Ising chain of six spins with a staggered mode

With Pauli matrices X, Y, Z, and no cut-off on the quanta, whose energy is the unit,
H = h + a†a + gV(a + a†), g = 0.4,
h = 0.5(Z₁ + Z₂ + Z₃ + Z₄ + Z₅ + Z₆) + Z₁Z₂ + Z₂Z₃ + Z₃Z₄ + Z₄Z₅ + Z₅Z₆,
V = X₁ − X₂ + X₃ − X₄ + X₅ − X₆.
Enclose the lowest energy E.

Bounds, which may include a small safety margin, are rounded outwards (lower ones down, upper ones up). Gaps come from the printed numbers.

h has the lowest level −5.000. With |A|² = A†A, dropping |a + gV|² leaves h − 0.16V² ≥ −7.167, where
V² = 6 − 2(X₁X₂ − X₁X₃ + X₁X₄ − X₁X₅ + X₁X₆ + X₂X₃ − X₂X₄ + X₂X₅ − X₂X₆ + X₃X₄ − X₃X₅ + X₃X₆ + X₄X₅ − X₄X₆ + X₅X₆).
The bound ignores the commutators
C = [h, V] = i(Y₁ − Y₂ + Y₃ − Y₄ + Y₅ − Y₆) + 2i(Y₁Z₂ − Z₁Y₂ − Y₂Z₃ + Z₂Y₃ + Y₃Z₄ − Z₃Y₄ − Y₄Z₅ + Z₄Y₅ + Y₅Z₆ − Z₅Y₆),
D = [V, C] = −2(Z₁ + Z₂ + Z₃ + Z₄ + Z₅ + Z₆) − 8(Y₁Y₂ + Z₁Z₂ + Y₂Y₃ + Z₂Z₃ + Y₃Y₄ + Z₃Z₄ + Y₄Y₅ + Z₄Z₅ + Y₅Y₆ + Z₅Z₆),
C†C = 46 + 4(Z₁ + Z₆) + 8(Z₂ + Z₃ + Z₄ + Z₅) − 8(X₁X₂ − Z₁Z₃ + X₂X₃ − Z₂Z₄ + X₃X₄ − Z₃Z₅ + X₄X₅ − Z₄Z₆ + X₅X₆) − 2(Y₁Y₂ + Y₁Y₄ − Y₁Y₅ + Y₁Y₆ + Y₂Y₃ + Y₂Y₅ − Y₂Y₆ + Y₃Y₄ + Y₃Y₆ + Y₄Y₅ + Y₅Y₆) + 10(Y₁Y₃ + Y₂Y₄ + Y₃Y₅ + Y₄Y₆) − 4(Y₁Y₂Z₃ + Z₁Y₂Y₃ + Y₁Z₂Y₄ − Z₁Y₂Y₄ − Y₁Z₂Y₅ + Z₁Y₂Y₅ + Y₁Z₂Y₆ − Z₁Y₂Y₆ − Y₁Y₃Z₄ + Y₁Z₃Y₄ + Y₁Y₄Z₅ − Y₁Z₄Y₅ − Y₁Y₅Z₆ + Y₁Z₅Y₆ + Y₂Y₃Z₄ + Z₂Y₃Y₄ + Y₂Z₃Y₅ − Z₂Y₃Y₅ − Y₂Z₃Y₆ + Z₂Y₃Y₆ − Y₂Y₄Z₅ + Y₂Z₄Y₅ + Y₂Y₅Z₆ − Y₂Z₅Y₆ + Y₃Y₄Z₅ + Z₃Y₄Y₅ + Y₃Z₄Y₆ − Z₃Y₄Y₆ − Y₃Y₅Z₆ + Y₃Z₅Y₆ + Y₄Y₅Z₆ + Z₄Y₅Y₆) + 8(Y₁Z₂Y₃ + Y₂Z₃Y₄ + Y₃Z₄Y₅ + Y₄Z₅Y₆) + 8(Y₁Z₂Y₃Z₄ − Y₁Z₂Z₃Y₄ − Z₁Y₂Y₃Z₄ + Z₁Y₂Z₃Y₄ − Y₁Z₂Y₄Z₅ + Y₁Z₂Z₄Y₅ + Z₁Y₂Y₄Z₅ − Z₁Y₂Z₄Y₅ + Y₁Z₂Y₅Z₆ − Y₁Z₂Z₅Y₆ − Z₁Y₂Y₅Z₆ + Z₁Y₂Z₅Y₆ + Y₂Z₃Y₄Z₅ − Y₂Z₃Z₄Y₅ − Z₂Y₃Y₄Z₅ + Z₂Y₃Z₄Y₅ − Y₂Z₃Y₅Z₆ + Y₂Z₃Z₅Y₆ + Z₂Y₃Y₅Z₆ − Z₂Y₃Z₅Y₆ + Y₃Z₄Y₅Z₆ − Y₃Z₄Z₅Y₆ − Z₃Y₄Y₅Z₆ + Z₃Y₄Z₅Y₆).

Eigenstates have ⟨[H, Va]⟩ = ⟨(C − V)a − gV²⟩ = 0. Adding cg times this and its adjoint turns the square into |a + g(1 − c)V − gcC|², and leaves h − g²[(1 + c²)V² − c(1 − c)D + c²C†C]. Its lowest level, a lower bound on E for any c, is at least −7.010 at c = 0.03, −6.930 at 0.05, −6.822 at 0.1, −6.857 at 0.15 and −7.138 at 0.2 (near the best of eleven values tried, 20 ms in all). For c = 0.1 the operator is
h − 0.1616V² + 0.0144D − 0.0016C†C.

The adiabatic bound works with the coordinate q = (a + a†)/2 instead. The zero-point energy of an oscillator of frequency κ gives a†a ≥ (1 − κ²)q² − (1 − κ)/2, and what is left can be minimized at each q. The lowest level of h + 0.8qV is concave in q, so it lies above its chords, and its slope is at most 4.8 in size. At q = 0, ±0.4, …, ±2.8 it is at least −5.001, −5.245, −6.018, −7.308, −8.882, −10.589, −12.363, −14.177. With κ = 0.05 the worst piece is −1.719 − 4.435q + 0.9975q² − 0.475, at q ≈ 2.223, so E ≥ −7.124. A finer and wider grid gives −7.118 at κ = 0.05, and a coherent state at q = 2.2 gives E ≤ −6.629.

Ritz gives −5.265 with 1 quantum, −5.444 with 2, −5.917 with 4, −6.529 with 8 and −6.66943 with 16. From below, E ≥ x if every 64×64 pivot Fₙ = h + n − x − (n + 1)g²VFₙ₊₁⁻¹V is positive, where a completed square shows Fₙ ≥ n/2 for large n. With that and Ritz at 36 quanta, E is in [−6.6696537, −6.6696536] (0.3 s). Relative to the shift from h's level (≈ 1.67) the gaps are 30% (square), 9.1% (commutator) and 27% (adiabatic).

uncertified means | h | V² | D | C†C
lowest level at c = 0 | −2.99 | 26.11 | 37.53 | 61.51
at c = 0.1 | −2.37 | 29.56 | 30.04 | 65.04
Ritz state, with ⟨a†a⟩ ≈ 4.8 | −1.80 | 31.75 | 22.90 | 82.31

As g varies, with the lower bounds on the left:
g | square | commutator (c) | adiabatic (κ) | E | coherent state
0.1 | −5.062 | −5.029 (0.15) | −5.031 (0.94) | [−5.017, −5.016] | −4.999
0.2 | −5.270 | −5.129 (0.15) | −5.126 (0.75) | [−5.073, −5.072] | −4.999
0.3 | −5.772 | −5.416 (0.2) | −5.352 (0.3) | [−5.233, −5.232] | −4.999
0.4 | −7.167 | −6.822 (0.1) | −7.118 (0.05) | [−6.670, −6.669] | −6.629
0.6 | −13.564 | −13.426 (0.05) | −13.874 (0) | [−13.381, −13.380] | −13.371
0.8 | −23.386 | −23.311 (0.03) | −23.783 (0) | [−23.286, −23.285] | −23.282